Lehmann's and Ritz's bounds from two functions for a well between two plateaus

(a) A particle on the line has H = −d²/dx² + V with V = −2 tanh⁴x + 20 tanh²x + tanh x (ħ²/2m = 1). E₀ < E₁ < … are its levels. Enclose E₀ and E₁ with 2 × 2 matrices.
(b) As in (a), with V = −4 tanh⁴x + 20 tanh²x + tanh x.

Bounds, including those on roots, are rounded outwards (lower ones down, upper ones up). Percentage gaps come from the rounded numbers as printed.

(a) Put t = tanh x ∈ (−1, 1), so that t′ = 1 − t² and V = −2t⁴ + 20t² + t, which tends to 17 on the left and 19 on the right.

Let E₂ mean the edge of the continuum if there is no third level. The Rosen–Morse potential V₀ = 285t²/16 + 15t/16 has levels eₙ = 285/16 − (15/4 − n)² − (225/1024)/(15/4 − n)² while 15/4 − n > √30/8, and a continuum from 135/8. Since
  V − V₀ + 1/8 = −2t⁴ + 35t²/16 + t/16 + 1/8 = 2t²(t + 1)(1 − t) + 3t²/16 + (t/16 + 1/8) ≥ 0
min–max gives E₂ ≥ 46031/3136 − 1/8 = 45639/3136 > 29/2.

Put K = H − 29/2, and take χ₁ = φ = e^(−x/2) sech³x and χ₂ = tφ. Then Kχ₁ = (−2t⁴ + 8t² − 2t − 47/4)φ and Kχ₂ = (−2t⁵ − 3t² − 15t/4 + 1)φ. Averaging over the normalized φ², (n + 6)⟨tⁿ⁺¹⟩ = n⟨tⁿ⁻¹⟩ − ⟨tⁿ⟩, so ⟨t⟩ = −1/6, ⟨t²⟩ = 1/6, ⟨t³⟩ = −1/16, ⟨t⁴⟩ = 1/16, ⟨t⁵⟩ = −1/32, ⟨t⁶⟩ = 1/32, ⟨t⁷⟩ = −7/384, ⟨t⁸⟩ = 7/384, ⟨t⁹⟩ = −3/256 and ⟨t¹⁰⟩ = 3/256. Then
  A₁₁ = (χ₁, Kχ₁) = ⟨−2t⁴ + 8t² − 2t − 47/4⟩ = −1/8 + 4/3 + 1/3 − 47/4 = −245/24
  A₁₂ = (χ₁, Kχ₂) = ⟨−2t⁵ − 3t² − 15t/4 + 1⟩ = 1/16 − 1/2 + 5/8 + 1 = 19/16
  A₂₂ = (χ₂, Kχ₂) = ⟨−2t⁶ − 3t³ − 15t²/4 + t⟩ = −1/16 + 3/16 − 5/8 − 1/6 = −2/3
  B₁₁ = (Kχ₁, Kχ₁) = ⟨4t⁸ − 32t⁶ + 8t⁵ + 111t⁴ − 32t³ − 184t² + 47t + 2209/16⟩ = 7/96 − 1 − 1/4 + 111/16 + 2 − 92/3 − 47/6 + 2209/16 = 10303/96
  B₁₂ = (Kχ₁, Kχ₂) = ⟨4t⁹ − 16t⁷ + 10t⁶ + 31t⁵ − 26t⁴ − 24t³ + 203t²/4 + 673t/16 − 47/4⟩ = −3/64 + 7/24 + 5/16 − 31/32 − 13/8 + 3/2 + 203/24 − 673/96 − 47/4 = −2081/192
  B₂₂ = (Kχ₂, Kχ₂) = ⟨4t¹⁰ + 12t⁷ + 15t⁶ − 4t⁵ + 9t⁴ + 45t³/2 + 129t²/16 − 15t/2 + 1⟩ = 3/64 − 7/32 + 15/32 + 1/8 + 9/16 − 45/32 + 43/32 + 5/4 + 1 = 203/64
and the overlaps are S = [[1, −1/6], [−1/6, 1/6]]. A is negative definite, with determinant 12431/2304.

Write E = 29/2 − s. Ritz's det(A + sS) = 0 is 320s² − 4544s + 12431 = 0, with roots of at least 10.5 and 3.699. Lehmann's det(B + sA) = 0 is 198896s² − 2882272s + 8218493 = 0, with roots of at most 10.59 and 3.903. The latter is Ritz's method for 1/K on the vectors Kχ, and gives lower bounds on E₀ and E₁, since K has no third negative level.

So 3.910 ≤ E₀ ≤ 4.000 and 10.597 ≤ E₁ ≤ 10.801, gaps of 1.3% and 3.0% of the numerical spacing. The uncertified numerical values are 3.9213 and 10.6507.

(b) Put t = tanh x ∈ (−1, 1), so that t′ = 1 − t² and V = −4t⁴ + 20t² + t, which tends to 15 on the left and 17 on the right.

The Rosen–Morse potential V₀ = 63t²/4 + 7t/6 has levels eₙ = 63/4 − (7/2 − n)² − (49/144)/(7/2 − n)² while 7/2 − n > √21/6, and a continuum from 175/12. Since
  V − V₀ + 1/6 = −4t⁴ + 17t²/4 − t/6 + 1/6 = 4t²(t + 1)(1 − t) + t²/4 + (1/6)(1 − t) ≥ 0
min–max gives E₂ ≥ 4325/324 − 1/6 = 4271/324 > 13.

Put K = H − 13, and take χ₁ = φ = e^(−x/2) sech³x and χ₂ = tφ. Then Kχ₁ = (−4t⁴ + 8t² − 2t − 41/4)φ and Kχ₂ = (−4t⁵ − 3t² − 9t/4 + 1)φ. Averaging over the normalized φ², (n + 6)⟨tⁿ⁺¹⟩ = n⟨tⁿ⁻¹⟩ − ⟨tⁿ⟩, so ⟨t⟩ = −1/6, ⟨t²⟩ = 1/6, ⟨t³⟩ = −1/16, ⟨t⁴⟩ = 1/16, ⟨t⁵⟩ = −1/32, ⟨t⁶⟩ = 1/32, ⟨t⁷⟩ = −7/384, ⟨t⁸⟩ = 7/384, ⟨t⁹⟩ = −3/256 and ⟨t¹⁰⟩ = 3/256. Then
  A₁₁ = (χ₁, Kχ₁) = ⟨−4t⁴ + 8t² − 2t − 41/4⟩ = −1/4 + 4/3 + 1/3 − 41/4 = −53/6
  A₁₂ = (χ₁, Kχ₂) = ⟨−4t⁵ − 3t² − 9t/4 + 1⟩ = 1/8 − 1/2 + 3/8 + 1 = 1
  A₂₂ = (χ₂, Kχ₂) = ⟨−4t⁶ − 3t³ − 9t²/4 + t⟩ = −1/8 + 3/16 − 3/8 − 1/6 = −23/48
  B₁₁ = (Kχ₁, Kχ₁) = ⟨16t⁸ − 64t⁶ + 16t⁵ + 146t⁴ − 32t³ − 160t² + 41t + 1681/16⟩ = 7/24 − 2 − 1/2 + 73/8 + 2 − 80/3 − 41/6 + 1681/16 = 3863/48
  B₁₂ = (Kχ₁, Kχ₂) = ⟨16t⁹ − 32t⁷ + 20t⁶ + 50t⁵ − 28t⁴ − 12t³ + 173t²/4 + 337t/16 − 41/4⟩ = −3/16 + 7/12 + 5/8 − 25/16 − 7/4 + 3/4 + 173/24 − 337/96 − 41/4 = −259/32
  B₂₂ = (Kχ₂, Kχ₂) = ⟨16t¹⁰ + 24t⁷ + 18t⁶ − 8t⁵ + 9t⁴ + 27t³/2 − 15t²/16 − 9t/2 + 1⟩ = 3/16 − 7/16 + 9/16 + 1/4 + 9/16 − 27/32 − 5/32 + 3/4 + 1 = 15/8
and the overlaps are S = [[1, −1/6], [−1/6, 1/6]]. A is negative definite, with determinant 931/288.

Write E = 13 − s. Ritz's det(A + sS) = 0 is 40s² − 466s + 931 = 0, with roots of at least 9.089 and 2.56. Lehmann's det(B + sA) = 0 is 29792s² − 358852s + 786951 = 0, with roots of at most 9.163 and 2.884.

So 3.837 ≤ E₀ ≤ 3.911 and 10.116 ≤ E₁ ≤ 10.440, gaps of 1.1% and 5.0% of the numerical spacing. The uncertified numerical values are 3.8546 and 10.2961.